An electron and a repulsive charge in a spherical cavity with a harmonic potential: local-energy bounds

In effective atomic units, H = −½∇² + 1/r + 0.005r² acts in the 3D continuum region r < 6, with ψ = 0 at r = 6. Bound E, the lowest level with ℓ = 0, from both sides. Levels are counted within that sector.

Bounds, including intermediate ones, are rounded outwards (lower ones down, upper ones up). Gaps and shortfalls come from the printed numbers.

Since 1/r + 0.005r² ≥ 0.322, and the lowest level without it is at least 0.137, E ≥ 0.4590.

Put r = 6x and write the radial function as f(x). On 0 < x < 1,
  Hf = [−25x f″ − 50f′ + (300 + 324x³)f]/(1800x).
The boundary condition is f(1) = 0. If f > 0 inside, E lies between the extremes of the local energy e = Hf/f (Barta). For e to stay finite, f needs f′(0) = 6f(0) (the cusp) and f″(1) = −2f′(1).

For f = a₀ + a₁x + a₂x² + a₃x³ that means 6a₀ − a₁ = 0, a₀ + a₁ + a₂ + a₃ = 0 and a₁ + 3a₂ + 6a₃ = 0, so f = 1 + 6x − 12x² + 5x³ = (1 − x)(1 + 7x − 5x²). Then e = (300 − 125x + 27x² + 189x³ − 135x⁴)/(150 + 1050x − 750x²), which is least near x = 0.69 and greatest at x = 0, so 0.49 ≤ E ≤ 2.

Degree 4 allows:
  f = (1 − x)(1 + 7x + 11x² − 12x³) = 1 + 6x + 4x² − 23x³ + 12x⁴,
  f′ = 6 + 8x − 69x² + 48x³,
  f″ = 8 − 138x + 144x²,
  1800x·Hf = 1200x + 8100x² − 12576x³ + 5544x⁴ + 1296x⁵ − 7452x⁶ + 3888x⁷,
  e = (100 + 775x − 273x² + 189x³ + 297x⁴ − 324x⁵)/(150 + 1050x + 1650x² − 1800x³).
Expand both polynomials in x^j(1 − x)^(5 − j):
j | numerator | denominator | ratio
0 | 100 | 150 | 0.667
1 | 1275 | 1800 | 0.708
2 | 3827 | 7350 | 0.521
3 | 5020 | 10950 | 0.458
4 | 3456 | 6300 | 0.549
5 | 764 | 1050 | 0.728
The denominators are positive, so f has no other zero and e is a weighted mean of the ratios. Rows 3 and 5 prove 0.458 ≤ E ≤ 0.728. Subdivision sharpens that to 0.523 ≤ E ≤ 0.728, with e least near x = 0.51.

Degree 8 does better:
  f = (1 − x)(3 + 21x + 37x² − 4x³ − 67x⁴ − 11x⁵ + 67x⁶ − 26x⁷) = 3 + 18x + 16x² − 41x³ − 63x⁴ + 56x⁵ + 78x⁶ − 93x⁷ + 26x⁸,
  f′ = 18 + 32x − 123x² − 252x³ + 280x⁴ + 468x⁵ − 651x⁶ + 208x⁷,
  f″ = 32 − 246x − 756x² + 1120x³ + 2340x⁴ − 3906x⁵ + 1456x⁶,
  1800x·Hf = 3000x + 17100x² + 20172x³ − 55068x⁴ − 59916x⁵ + 140316x⁶ − 95112x⁷ + 25944x⁸ + 25272x⁹ − 30132x¹⁰ + 8424x¹¹,
  e = (250 + 1675x + 3356x² − 1233x³ − 6226x⁴ + 5467x⁵ − 2459x⁶ − 297x⁷ + 1809x⁸ − 702x⁹)/(450 + 3150x + 5550x² − 600x³ − 10050x⁴ − 1650x⁵ + 10050x⁶ − 3900x⁷).
Expand both polynomials in x^j(1 − x)^(9 − j):
j | numerator | denominator | ratio
0 | 250 | 450 | 0.5556
1 | 3925 | 7200 | 0.5451
2 | 25756 | 46950 | 0.5486
3 | 90159 | 164250 | 0.5489
4 | 182152 | 336000 | 0.5421
5 | 222052 | 410550 | 0.5409
6 | 164749 | 299400 | 0.5503
7 | 70749 | 127800 | 0.5536
8 | 16320 | 30000 | 0.5440
9 | 1640 | 3000 | 0.5467
Rows 5 and 0, rounded outwards, prove 0.5408 ≤ E ≤ 0.5556. Subdivision sharpens that to 0.5452 ≤ E ≤ 0.5556, with e least near x = 0.42.

The next level in the sector is Δ ≈ 0.526 higher. Polynomials fitted to flatten e about a numerical solution's energy, checked exactly, give:
degree | lower | upper | gap/Δ | seconds
5 | 0.46 | 0.65 | 0.36 | 0.007
7 | 0.541 | 0.553 | 0.023 | 0.01
9 | 0.54652 | 0.54697 | 8.6e-4 | 0.02
11 | 0.546733 | 0.546749 | 3.0e-5 | 0.02
14 | 0.546740725 | 0.546740807 | 1.6e-7 | 0.03

At E ≈ 0.5467 the eigenfunction's series begins 1 + 6x + 5.44x² − 14.2x³ − 18.6x⁴ + 13.8x⁵, and f/3 begins 1 + 6x + 5.33x² − 13.7x³ − 21x⁴ + 18.7x⁵. The printed f of degree 8 has ⟨r⟩ ≈ 3.502, against 3.499 for the eigenfunction (both uncertified). Its bounds are 0.020 Δ apart, while its mean energy is only 3.3e-6 Δ above E (from unrounded values). The comparison bound falls short of the best upper bound by 0.17 Δ (potential's minimum).

Local-energy bounds on the lowest level at four values of ℓ:
ℓ | lower | upper
0 | 0.54674 | 0.54675
1 | 0.64783 | 0.64784
2 | 0.81017 | 0.81018
3 | 1.01767 | 1.01768
So E lies below every level of ℓ = 1, 2 and 3.